Weighted clusters for the spin-1/2 XXZ model on the stacked kagome lattice, J = (1, 1), Δ = 1.5

Spins 1/2 sit on the infinite stacked kagome lattice (identical layers directly above each other). Its 3D cell has three sites (A1 to A3), and A2(0,1,0) is A2 shifted by (0,1,0) cells. Each cell's nine bonds form two symmetry classes:
class 1, J₁ = 1: A1–A2, A1–A2(0,1,0), A1–A3, A1–A3(−1,1,0), A2–A3, A2–A3(−1,0,0) (in a layer, making sheets)
class 2, J₂ = 1: A1–A1(0,0,1), A2–A2(0,0,1), A3–A3(0,0,1) (between layers, making chains)
H = Σ J (SˣᵢSˣⱼ + SʸᵢSʸⱼ + Δ SᶻᵢSᶻⱼ) counts each bond once, with Δ = 1.5 and ħ = 1. Bound the ground-state energy per site, e.

Bounds are rounded outwards (lower ones down, upper ones up). Gaps and percentages come from the printed numbers.

Let t₁, t₂ be the means of ⟨SˣSˣ + SʸSʸ⟩ over each class and z₁, z₂ those of ⟨SᶻSᶻ⟩ over each class. Then e = 2t₁ + t₂ + 3z₁ + 1.5 z₂. One bond splits by its total Sᶻ, with levels −0.875, 0.125, 0.375. Term by term, e ≥ −3 × 0.875 = −2.6250.

Any state bounds e from above. These repeat a unit along the given cell vectors, perhaps with commuting or disjoint gates on top, so that interval arithmetic can evaluate them on the infinite lattice.
optimized unit | repeated by | e ≤
six unentangled spins | (1,0,0) (0,1,0) (0,0,2) | −0.6458
six spins with 18 commuting gates exp(−iθSᶻSᶻ), one a bond, in local axes | (1,0,0) (0,1,0) (0,0,2) | −0.7769
one 12-site cluster | (1,0,0) (0,1,2) (0,1,−2) | −0.7463
one 12-site cluster joined by four 3-site gates | (1,0,0) (0,1,0) (0,0,4) | −0.7807

For Anderson's cluster bound, spread one cell's total couplings, 6 for t₁, 3 for t₂, 9 for z₁ and 4.5 for z₂, over the matching terms in a cluster, to make an operator W. Averaged over its symmetry copies, ⟨W⟩ = 3e in the ground state, so e ≥ λ/3 for its lowest eigenvalue λ. The weights can be tuned, and other terms added with weights that cancel over equivalent places, since neither changes that average. These are six of 42 clusters tried with tuned weights, each the best trade-off of bound and simplicity in its size range, except V, picked as a weaker contrast:
I, a class-1 triangle with two of its twelve neighbours: A1, A2, A3, A2(0,0,1), A2(0,0,−1)
II, A1 with its six neighbours: A1, A1(0,0,1), A1(0,0,−1), A2, A3, A2(0,1,0), A3(−1,1,0)
III, A1 with its six neighbours and two further sites: A1, A1(0,0,1), A1(0,0,−1), A1(0,0,2), A1(0,0,−2), A2, A3, A2(0,1,0), A3(−1,1,0)
IV, a class-1 bond with its nine neighbours: A1, A2, A3, A3(−1,0,0), A3(−1,1,0), A1(0,−1,0), A2(0,1,0), A1(0,0,1), A1(0,0,−1), A2(0,0,1), A2(0,0,−1)
V, a square with six of its 14 neighbours and two further sites: A1, A2, A2(0,0,1), A1(0,0,1), A3, A3(0,0,1), A3(0,0,−1), A3(0,0,2), A1(0,0,−1), A2(0,0,−1), A1(0,0,2), A2(0,0,2)
VI, a class-2 bond with its ten neighbours and two further sites: A1, A1(0,0,1), A1(0,0,−1), A1(0,0,2), A1(0,0,−2), A1(0,0,3), A2, A3, A2(0,1,0), A2(0,0,1), A3(0,0,1), A2(0,1,1), A3(−1,1,0), A3(−1,1,1)

The table has certified lower bounds on e, with the number of free weights in brackets. The gap is from a row's best bound to the best trial state's energy, relative to that energy's magnitude, 0.7807.
cluster | sites | bonds by class | equal weights | tuned weights | added pair terms | added four-site terms | gap | seconds
I | 5 | 3+2 | −1.1711 | −0.9998 (2) | none free | none free | 28% | <0.1
II | 7 | 6+2 | −1.1711 | −0.9267 (2) | none free | none free | 19% | 0.4
III | 9 | 6+4 | −1.1504 | −0.9197 (4) | −0.9166 (6) | −0.9163 (8) | 17% | 0.7
IV | 11 | 11+4 | −1.1460 | −0.9132 (10) | −0.9073 (20) | not run | 16% | 0.9
V | 12 | 12+9 | −1.0064 | −0.9642 (4) | −0.9642 (6) | −0.9638 (111) | 23% | 5
VI | 14 | 12+9 | −1.0734 | −0.9095 (8) | −0.8920 (18) | not run | 14% | 13
On VI, tuned weights close 56% of the gap from −1.0734 and added pair terms 6.0%. The 11 sites of IV beat the 12 of V by 0.0565.

Number the sites of IV from 1 to 11. Each row's terms share its weight evenly.
for | terms | equal weight | mean in a ground state of that W | tuned weight
t₁ | 1–2 | 6/11 | −0.150 | 1.179
t₁ | 1–3, 2–3 | 12/11 | −0.064 | 1.718
t₁ | 1–5, 2–4 | 12/11 | 0.000 | 1.35
t₁ | 1–7, 2–6 | 12/11 | 0.000 | 1.35
t₁ | 4–6, 5–7 | 12/11 | −0.500 | 0.446
t₁ | 8–10, 9–11 | 12/11 | −0.289 | −0.043
t₂ | 1–8, 1–9, 2–10, 2–11 | 3 | −0.266 | 3
z₁ | 1–2 | 9/11 | −0.120 | 1.906
z₁ | 1–3, 2–3 | 18/11 | −0.032 | 3.007
z₁ | 1–5, 2–4 | 18/11 | 0.000 | 1.51
z₁ | 1–7, 2–6 | 18/11 | 0.000 | 1.51
z₁ | 4–6, 5–7 | 18/11 | −0.250 | 1.062
z₁ | 8–10, 9–11 | 18/11 | −0.180 | 0.005
z₂ | 1–8, 1–9, 2–10, 2–11 | 4.5 | −0.172 | 4.5
Equal weights let t₁ be −0.500 on 4–6 but 0.000 on the equivalent 1–5. Tuning gives these two terms the weights 0.22 and 0.68, and both means become −0.107 in a mixture of the tuned W's lowest states. For total Sᶻ = 1/2, 3/2, 5/2, 7/2, 9/2, W's lowest levels are −2.7394, −2.7397, −2.7320, −2.6824, −0.9344, and no other sector goes below the least of them. With these rounded weights, interval Cholesky factorization proves W ≥ −2.7398, so e ≥ −0.9133. The table's −0.9132 comes from a separate certificate, with the weights tuned to seven decimals.

That optimum still tells apart operators that the lattice makes equivalent. Added terms equalize the set below, the best of up to four tried, using three of the ten further free weights.
added terms | mean beforehand | weight
SˣSˣ + SʸSʸ on 1–10, 1–11, 2–8, 2–9 | 0.075 | 0.177
SˣSˣ + SʸSʸ on 3–8, 3–9, 3–10, 3–11 | 0.049 | −0.561
SˣSˣ + SʸSʸ on 4–10, 4–11, 5–8, 5–9 | 0.071 | 0.192
SˣSˣ + SʸSʸ on 6–10, 6–11, 7–8, 7–9 | 0.071 | 0.192
The 14 earlier weights are now 1.18, 1.442, 1.407, 1.407, 0.367, 0.197, 3, 2.034, 3.4, 1.333, 1.333, 0.986, −0.086, 4.5. With this rounding, W ≥ −2.7324, so e ≥ −0.9108, a gain of 0.0025. The table's −0.9073 comes from a separate certificate, with all 20 free weights tuned to seven decimals.

The best lower bound is the table's entry for VI with added pair terms, whose certificate isn't printed. So −0.8920 ≤ e ≤ −0.7807, which is 0.1349 to 0.2462 below the unentangled state's −0.6458. Diagonalizing 12 sites with periods (1,0,1) (1,−1,−1) (0,1,−2) gives an uncertified −0.8147.
uncertified mean | optimum of cluster VI | best trial state | difference × coefficient in e
t₁ | −0.1095 | −0.0828 | 0.0534
t₂ | −0.2273 | −0.1597 | 0.0676
z₁ | −0.0714 | −0.0712 | 0.0006
z₂ | −0.1544 | −0.1611 | −0.0101
The last column adds up to 0.1115, which differs from cluster VI's gap of 0.1113 owing to rounding.

Retuning cluster IV, without added terms, at other values of Δ gives these bounds, beside its uncertified means:
Δ | e ≥ | t₁ | t₂ | z₁ | z₂
0 | −0.5826 | −0.13 | −0.32 | −0.03 | −0.08
0.5 | −0.6607 | −0.13 | −0.30 | −0.04 | −0.10
1 | −0.7708 | −0.12 | −0.27 | −0.06 | −0.13
2 | −1.0745 | −0.09 | −0.22 | −0.08 | −0.18
2.5 | −1.2473 | −0.08 | −0.20 | −0.08 | −0.20
3.5 | −1.6146 | −0.06 | −0.17 | −0.08 | −0.22
Used as a trial state at another Δ, the original ground state has energy e + (2z₁ + z₂)(Δ − 1.5), which can't be below that row's bound. Since e ≤ −0.7807, Δ = 3.5 gives 2z₁ + z₂ ≥ (−1.6146 + 0.7807)/2 ≥ −0.417 and Δ = 0 gives 2z₁ + z₂ ≤ (−0.5826 + 0.7807)/(−1.5) ≤ −0.132.